Weighted clusters for the spin-1/2 Heisenberg model on a modulated simple cubic lattice, J = (1, 1, 0.4, 0.6)

Spins 1/2 sit on an infinite simple cubic lattice with a periodic pattern of couplings. Its 3D cell has eight sites (A1, A2, B1 to B6), and B3(0,1,0) is B3 shifted by (0,1,0) cells. Each cell's 24 bonds form four symmetry classes:
class 1, J₁ = 1: A1–B1, A1–B3(0,1,0), A1–B6, A2–B2, A2–B4(0,−1,0), A2–B5 (making three-arm stars)
class 2, J₂ = 1: B1–B2, B1–B4(0,0,−1), B2–B3(−1,0,0), B3–B5(0,0,−1), B4–B6(−1,0,0), B5–B6 (making hexagons)
class 3, J₃ = 0.4: A1–B1(1,0,0), A1–B3, A1–B6(0,0,−1), A2–B2(0,0,1), A2–B4, A2–B5(−1,0,0) (making three-arm stars)
class 4, J₄ = 0.6: B1–B2(0,1,0), B1–B4, B2–B3, B3–B5, B4–B6, B5–B6(0,−1,0) (making hexagons)
H = Σ J Sᵢ·Sⱼ counts each bond once, with ħ = 1. Bound the ground-state energy per site, e.

Bounds are rounded outwards (lower ones down, upper ones up). Unless stated otherwise, gaps and percentages come from the printed numbers.

Let c₁, c₂, c₃, c₄ be the means of ⟨S·S⟩ over each class. Then e = 0.75 c₁ + 0.75 c₂ + 0.3 c₃ + 0.45 c₄. Adding angular momenta shows 3c₁ + c₃ ≥ −3/2 on a four-arm star (A1, B1, B3, B6, B3(0,1,0)), c₁ + 2c₂ + c₃ ≥ −3/2 on a four-arm star (B1, A1, B2, A1(−1,0,0), B4(0,0,−1)), c₁ + 2c₂ + 2c₄ ≥ −7/4 on a five-arm star (B1, A1, B2, B4, B2(0,1,0), B4(0,0,−1)) and 3c₁ + 3c₃ ≥ −2 on a six-arm star (A1, B1, B3, B6, B1(1,0,0), B3(0,1,0), B6(0,0,−1)). Multiplying by 0.1125, 0.15, 0.225 and 0.0125 and summing gives e ≥ −0.8125.

Any state bounds e from above. These repeat a unit along the given cell vectors, perhaps with commuting or disjoint gates on top, so that interval arithmetic can evaluate them on the infinite lattice.
optimized unit | repeated by | e ≤
eight unentangled spins | (1,0,0) (0,1,0) (0,0,1) | −0.5625 + 10⁻⁶
eight spins with 24 commuting gates exp(−iθSᶻSᶻ), one a bond, in local axes | (1,0,0) (0,1,0) (0,0,1) | −0.6789
one 16-site cluster | (1,1,0) (1,0,1) (0,1,1) | −0.6419
one 16-site cluster joined by four 4-site gates | (1,1,0) (1,0,1) (0,1,1) | −0.6771

For Anderson's cluster bound, spread one cell's total couplings, 6 for c₁, 6 for c₂, 2.4 for c₃ and 3.6 for c₄, over the matching terms in a cluster, to make an operator W. Averaged over its symmetry copies, ⟨W⟩ = 8e in the ground state, so e ≥ λ/8 for its lowest eigenvalue λ. The weights can be tuned, and other terms added with weights that cancel over equivalent places, since neither changes that average. These are six of 50 clusters tried with tuned weights, each the best trade-off of bound and simplicity in its size range, except V, picked as a weaker contrast:
I, a square with two of its 16 neighbours: A1, B1, B2, B3, B4, B6
II, a hexagon with two of its 20 neighbours: A1, B1, B2, A2, B5, B6, B3, A1(−1,0,0)
III, B1 with its six neighbours and four further sites: B1, A1(−1,0,0), A1, B2, B4(0,0,−1), B4, B2(0,1,0), A2, A2(0,1,−1), B3(−1,0,0), B6(−1,0,−1)
IV, a class-1 bond with nine of its ten neighbours and two further sites: A1, B1, A1(−1,0,0), B4, B2(0,1,0), B6, B3(0,1,0), A2(0,1,0), B2, B4(0,0,−1), B5(0,1,0), B3, B6(0,0,−1)
V, A1 with its six neighbours and six further sites: A1, B1, B6, B3(0,1,0), B3, B1(1,0,0), B6(0,0,−1), B2, B5, B4(1,0,0), B4(0,0,−1), B2(1,1,0), B5(0,1,−1)
VI, a hexagon with eight of its 20 neighbours and two further sites: A1, B1, B4, A2(0,1,0), B5(0,1,0), B3(0,1,0), B6, B2(0,1,0), B6(0,0,−1), B2(0,1,1), A1(0,0,1), A2(0,1,−1), B1(0,0,1), B4(0,0,−1), B3(0,1,1), B5(0,1,−1)

The table has certified lower bounds on e, with the number of free weights in brackets. The gap is from a row's best bound to the best trial state's energy, relative to that energy's magnitude, 0.6789.
cluster | sites | bonds by class | equal weights | tuned weights | added pair terms | added four-site terms | gap | seconds
I | 6 | 2+1+1+3 | −1.0510 | −0.9620 (3) | −0.9616 (5) | −0.9592 (11) | 41% | <0.1
II | 8 | 4+2+2+2 | −0.9309 | −0.9174 (6) | −0.9174 (12) | −0.9174 (68) | 35% | 0.2
III | 11 | 3+4+5+2 | −0.8744 | −0.7910 (4) | −0.7878 (10) | −0.7873 (45) | 16% | 2
IV | 13 | 6+2+3+8 | −0.8595 | −0.7679 (7) | −0.7618 (19) | not run | 12% | 2
V | 13 | 3+6+3+6 | −0.8362 | none free | −0.8226 (2) | none free | 21% | 0.9
VI | 16 | 10+4+4+10 | −0.9130 | −0.8982 (5) | −0.8954 (12) | not run | 32% | 17
On IV, tuned weights close 51% of the gap from −0.8595 and added pair terms 3.4%. The 13 sites of IV beat the 16 of VI by 0.1336.

Number the sites of IV from 1 to 13. Each row's terms share its weight evenly.
for | terms | equal weight | mean in a ground state of that W | tuned weight
c₁ | 1–2 | 1 | −0.189 | 3.9
c₁ | 1–6, 1–7 | 2 | −0.347 | 1.6
c₁ | 4–8, 5–8 | 2 | −0.414 | 0.4
c₁ | 8–11 | 1 | −0.403 | 0.1
c₂ | 2–9, 2–10 | 6 | −0.474 | 6
c₃ | 1–12, 1–13 | 1.6 | −0.368 | 0.6
c₃ | 2–3 | 0.8 | −0.177 | 1.8
c₄ | 2–4, 2–5 | 0.9 | −0.144 | 3.9
c₄ | 4–6, 5–7 | 0.9 | −0.418 | −0.1
c₄ | 6–11, 7–11 | 0.9 | −0.378 | 0.1
c₄ | 9–12, 10–13 | 0.9 | −0.381 | −0.3
Equal weights let c₁ be −0.414 on 4–8 but −0.189 on the equivalent 1–2. Tuning gives these two terms the weights 0.20 and 3.9, and both means become −0.378 in a mixture of the tuned W's lowest states. For total Sᶻ = 1/2, 3/2, 5/2, 7/2, 9/2, W's lowest levels are −6.1436, −6.1210, −6.0724, −5.8534, −5.5202, and no other sector goes below the least of them. With these rounded weights, interval Cholesky factorization proves W ≥ −6.1437, so e ≥ −0.7680. The table's −0.7679 comes from a separate certificate, with the weights tuned to seven decimals.

That optimum still tells apart operators that the lattice makes equivalent. Added terms equalize the sets (a), (b) and (c) in turn, each the best of up to four tried, using five of the twelve further free weights.
set | added terms | mean just before its turn | weight
(a) | S·S on 2–11 | −0.172 | 0.62
(a) | S·S on 4–7, 5–6 | −0.299 | −0.62
(b) | S·S on 1–9, 1–10 | 0.244 | 1.61
(b) | S·S on 3–4, 3–5 | 0.234 | −1.61
(c) | S·S on 2–6, 2–7 | 0.236 | −2.12
(c) | S·S on 4–5 | 0.244 | 1.14
(c) | S·S on 4–11, 5–11 | 0.244 | 0.42
(c) | S·S on 6–7 | 0.244 | 0.56
The eleven earlier weights are now 3.95, 1.2, 0.63, 0.22, 6, 0.65, 1.75, 4.29, −0.54, −0.04, −0.11. With this rounding, W ≥ −6.0989, so e ≥ −0.7624, a gain of 0.0056. With unrounded weights, the three steps bring 80%, 10% and 10% of the gain. The table's −0.7618 comes from a separate certificate, with all 19 free weights tuned to seven decimals.

The best lower bound is the table's entry for IV with added pair terms, whose certificate isn't printed. So −0.7618 ≤ e ≤ −0.6789, which is 0.1164 to 0.1993 below the unentangled state's −0.5625. Quantum Monte Carlo on 1728 sites at temperature 1/40 gives an uncertified −0.6929 ± 0.0002, 83% of the way from the lower bound to the upper.
uncertified mean | optimum of cluster IV | best trial state | difference × coefficient in e
c₁ | −0.3796 | −0.3307 | 0.0367
c₂ | −0.3557 | −0.3220 | 0.0253
c₃ | −0.2769 | −0.2401 | 0.0110
c₄ | −0.2826 | −0.2609 | 0.0098
The last column adds up to 0.0828, which differs from cluster IV's gap of 0.0829 owing to rounding.

Retuning cluster IV, without added terms, at other values of J₂ gives these bounds, beside its uncertified means:
J₂ | e ≥ | c₁ | c₂ | c₃ | c₄
0.25 | −0.5796 | −0.37 | −0.28 | −0.29 | −0.35
0.5 | −0.6370 | −0.38 | −0.33 | −0.29 | −0.32
0.75 | −0.7005 | −0.38 | −0.35 | −0.28 | −0.30
1.25 | −0.8382 | −0.38 | −0.38 | −0.27 | −0.26
1.5 | −0.9111 | −0.37 | −0.40 | −0.26 | −0.25
2 | −1.0633 | −0.36 | −0.42 | −0.24 | −0.22
Used as a trial state at another J₂, the original ground state has energy e + (0.75 c₂)(J₂ − 1), which can't be below that row's bound. Since e ≤ −0.6789, J₂ = 2 gives c₂ ≥ (−1.0633 + 0.6789)/0.75 ≥ −0.513 and J₂ = 0.25 gives c₂ ≤ (−0.5796 + 0.6789)/(−0.5625) ≤ −0.176.